Bounds on the spin states of a ligand-bridged pair of ions of spin 1/2 and 3/2

The cluster has five orbitals and six electrons, with model parameters in eV:
- ion A: orbital d₁ at ε = −6; U = 8
- ligand L: orbital p at ε = −3; U = 3
- ion B: orbitals d₁, d₂ and d₃ at ε = −18; U = 8, J = 1
Each atom has Σ εᵢnᵢ + U Σ nᵢ↑nᵢ↓, plus Kanamori's (U − 5J/2)nᵢnⱼ − 2J Sᵢ·Sⱼ + J(c†ᵢ↑c†ᵢ↓cⱼ↓cⱼ↑ + h.c.) for each pair of its orbitals. The hopping −t Σσ (c†ᵢσ cⱼσ + h.c.) has t = 0.8 for A(d₁)–L(p) and B(d₁)–L(p).

E(S) is this finite model's lowest energy with total spin S, measured from −48 eV, the rounded minimum without hopping. Which spin is lowest, and how much of the Hilbert space does a proof need?

Bounds are rounded outwards (lower ones down, upper ones up, after a tiny safety margin that can shift even round values). Differences and percentages come from the printed numbers.

Write n(s) for an atom with n electrons and spin s. The atomic multiplets used below are
- A: 0(0) at 0; 1(1/2) at −6; 2(0) at −4
- L: 0(0) at 0; 1(1/2) at −3; 2(0) at −3
- B: 2(1) at −31; 3(3/2) at −39; 3(1/2) at −36; 4(1) at −37; 4(0) at −35

Sort the states of spin S into classes by the multiplet on each atom. If a state's parts have lengths xₖ, then ⟨H⟩ ≥ Σ fₖxₖ² − 2Σ τₖₗxₖxₗ, where fₖ is class k's atomic energy and τₖₗ, for l < k, is the norm of the hopping between two classes. So this comparison matrix's lowest eigenvalue bounds E(S) from below. H also conserves the parity of the electron count in each of {A(d₁), L(p), B(d₁)}, B(d₂) and B(d₃), so each parity sector can have its own matrix, and E(S) is at least the least of their bounds. Numerically a lowest state lies in (even, odd, odd) for S = 1 and 2. There the matrix has nine classes for S = 1 and three classes for S = 2.

class | A L B | f | τ to earlier rows, S = 1 | τ to earlier rows, S = 2 | x² at the bound, S = 1 | true weight
1 | 1(1/2) 2(0) 3(3/2) | 0 | – | – | 0.758 | 0.788
2 | 1(1/2) 1(1/2) 4(1) | 2 | 0.800 to 1 | 0.800 to 1 | 0.125 | 0.103
3 | 2(0) 1(1/2) 3(3/2) | 2 | 0.800 to 1 | 0.800 to 1 | 0.096 | 0.100
4 | 1(1/2) 2(0) 3(1/2) | 3 | 0.800 to 2 | no such state | 0.008 | 0.0001
5 | 1(1/2) 1(1/2) 4(0) | 4 | 0.800 to 4 | no such state | 0.0002 | <10⁻⁵
6 | 2(0) 1(1/2) 3(1/2) | 5 | 0.800 to 4 | no such state | 0.0007 | 0.0002
7 | 2(0) 0(0) 4(1) | 7 | 1.13 to 2, 0.924 to 3, 0.653 to 6 | no such state | 0.009 | 0.007
8 | 0(0) 2(0) 4(1) | 8 | 1.13 to 2 | no such state | 0.002 | 0.001
9 | 2(0) 2(0) 2(1) | 10 | 0.924 to 3, 0.653 to 6 | no such state | 0.0008 | 0.0008

With their entries unrounded, the matrices' lowest eigenvalues are at least −0.610 and −0.510. Next, keep all states below a cut in f. Alone they give an upper bound. Keeping their coupling to the rest, whose own block is replaced by floors from its comparison matrix, gives a lower bound. For S = 1 the cuts keep 1, 8, 26 and 36 of 45 states. The last row is a verified diagonalization, and the others took 0.1 s in all.

method | E(1) | E(2)
classes by charge alone | ≥ −0.832 | ≥ −0.510
classes by multiplet | ≥ −0.636 | ≥ −0.510
classes by multiplet and parity | ≥ −0.610 | ≥ −0.510
cut at 1 eV | [−0.610, 0.001] | [−0.510, 0.001]
cut at 3 eV | [−0.610, −0.509] | [−0.510, −0.509]
cut at 6 eV | [−0.572, −0.509] | [−0.510, −0.509]
cut at 10 eV | [−0.572, −0.563] | [−0.510, −0.509]
all states | [−0.5717, −0.5716] | [−0.5100, −0.5099]

For S = 1 the multiplet bound in the sector shown misses the last row's upper end by 0.0384 eV, or 6.7% of |E(1)|, which measures the gain from hopping. Making the true state's couplings between classes all negative changes nothing, so the slack comes from its parts not attaining the norms and floors. The ground state is a triplet, as the same diagonalization puts the spins not shown at or above 1.38 eV, and the quintet is 61.6 to 61.8 meV higher. Given its upper bound, the rows down to classes by charge alone already exclude the other spin shown.

With every hopping scaled, the bound by multiplet and parity and a numerical eigenvector give these brackets.

factor | E(1) | E(2) | width/|E(1)|
0.25 | [−0.03987, −0.03963] | [−0.03924, −0.03923] | 0.61%
0.5 | [−0.1580, −0.1545] | [−0.14892, −0.14891] | 2.3%
1.5 | [−1.302, −1.177] | [−0.96978, −0.96977] | 11%
2 | [−2.165, −1.920] | [−1.47387, −1.47386] | 13%